An acceptor in a spherical valence band without spin–orbit coupling

The Luttinger parameters are γ₁ = 1 and γ₂ = γ₃ = 0.2. With spin-1 matrices J, in effective atomic units, H = 0.9p² − 0.6(p·J)² − 1/r. Enclose E, the second level with total angular momentum F = 3 and even parity, in the 3D continuum.

Bounds are rounded outwards (lower ones down, upper ones up), and each ε up to which W ≥ 0 is proved is rounded down. Gaps and percentages come from the printed numbers.

The bands' inverse masses are 0.6 and 1.8. The kinetic energy is ½p·Gp for a 9×9 matrix G, whose symmetric choice has eigenvalues 0 (×3), 1.2 (×5) and 3. The momenta commute, so 0.6iε_abc J_c can be added to G_ab for free, which makes them 0.6 (×8) and 4.2.

The kinetic energy is at least 0.3p², and the sector's second Coulomb level has n = 4, so E ≥ −1/(2·0.6·4²) ≥ −0.05209.

To prove E ≥ ε, show that H − ε has at most one negative eigenvalue. For a share t of the kinetic energy, write H − ε = [t(p² + λ²)/2 − 1/r] + W. The bracket is diagonal in the Sturmians, which are Coulomb functions with the common exponent λ and ⟨1/r⟩ = 1. Its entries are tλn − 1, with n = radial nodes + ℓ + 1, so only the first few are negative. W is a sum of squares ‖Xψ‖². Projecting each Xψ on a few Sturmians can only lower it, and leaves a finite matrix (Bazley–Fox).

Take t = 0.59, λ = 0.38 and ε = −0.0426, so that W = ½p·(G − 0.59)p + 0.000002. Drop the last term, which is positive. Let c₁ to c₈ be ψ's coefficients on (nℓ) = 3d, 4d, 5d, 5g, 6d, 6g, 7d, 7g. The bracket is nonnegative on all others, and on these it gives
  −0.3274c₁² − 0.1032c₂² + 0.121c₃² + 0.121c₄² + 0.3452c₅² + 0.3452c₆² + 0.5694c₇² + 0.5694c₈².
Projected on n ≤ 6, the term in p·(G − t)p adds
  0.2964(c₁ + 0.3844c₂ − 0.06369c₃ + 1.454c₄ − 0.1248c₅ + 0.5517c₆ − 0.06240c₇ + 0.2156c₈)²
  + 0.3283(c₂ + 0.4020c₃ − 0.07589c₄ − 0.3247c₅ + 1.435c₆ − 0.1623c₇ + 0.5610c₈)²
  + 0.2997(c₃ − 0.1888c₄ + 0.006653c₅ − 0.001946c₆ − 0.4038c₇ + 1.395c₈)²
  + 0.02149(c₄ + 0.2450c₆ − 0.03036c₈)²
  + 0.004870(c₅ − 0.2925c₆ + (2/3)c₇ − 0.6859c₈)²
  + 0.01869(c₆ + (√22/11)c₈)²
  + 0.001900(c₇)²
  + 0.01498(c₈)².
The sum has the diagonal −0.0310, 0.269, 0.475, 0.782, 0.389, 1.13, 0.632, 1.29. Eliminating c₈ down to c₁ gives the pivots 1.29, 0.600, 1.06, 0.362, 0.740, 0.265, 0.0051, −0.293. With only one negative pivot, E ≥ −0.0426.

Now every square is projected on n ≤ N + 1. The upper bound is Rayleigh–Ritz's on n ≤ N, with its own λ, and both are checked in interval arithmetic.
N | functions | λ | t | lower | upper | gap/binding | seconds, given λ
4 | 2 | 0.4 | 0.54 | −0.0433 | −0.027 | 0.39 | 0.1
5 | 4 | 0.35 | 0.598 | −0.0424 | −0.0316 | 0.26 | 0.2
7 | 8 | 0.35 | 0.598 | −0.041629 | −0.04127 | 0.0086 | 0.2
9 | 12 | 0.35 | 0.598 | −0.041559 | −0.041516 | 0.0010 | 0.2
12 | 18 | 0.5 | 0.33 | −0.0415405 | −0.04153763 | 6.9e-5 | 0.2
16 | 26 | 0.6 | 0.23 | −0.04153857 | −0.041538390 | 4.3e-6 | 0.2
22 | 38 | 0.6 | 0.23 | −0.041538459 | −0.041538442 | 4.1e-7 | 0.2
The binding energy obeys 0.041538442 ≤ −E ≤ 0.041538459, and relative gaps use its lower end. The earlier lower bounds fall short of the best upper one by 25% (heaviest mass) and 2.6% (the worked projection).

At N = 12 and λ = 0.5, a small t leaves more Sturmians with tλn < 1, and a large t makes W ≥ 0 fail sooner:
t | 1/(tλ) | W ≥ 0 is proved up to ε = | lower
0.03 | 66.7 | −0.00375 | none found
0.08 | 25.0 | −0.01000 | none found
0.2 | 10.0 | −0.02500 | −0.0415422
0.33 | 6.06 | −0.04125 | −0.0415405
0.46 | 4.35 | −0.05750 | −0.0576

The best Ritz function's moments (uncertified) are ⟨1/r⟩ ≈ 0.0831, ⟨r⟩ ≈ 15.7 and ⟨p²⟩ ≈ 0.130. The weights of ℓ = 2 and 4 are 0.8189 and 0.1811.

Other levels, bounded the same way:
sector | level | lower | upper | level − E ≥ | ≤
F = 1, even | 1 | −0.634150 | −0.634135 | −0.592612 | −0.592596
F = 2, odd | 1 | −0.156005 | −0.155994 | −0.114467 | −0.114455
F = 3, even | 1 | −0.070560 | −0.070559 | −0.029022 | −0.029020

Varying a factor on γ₂ and γ₃:
factor | binding at least | at most
0.3 | 0.031754 | 0.031756
0.6 | 0.034542 | 0.034544
0.9 | 0.039368 | 0.039371
1 | 0.041538 | 0.041539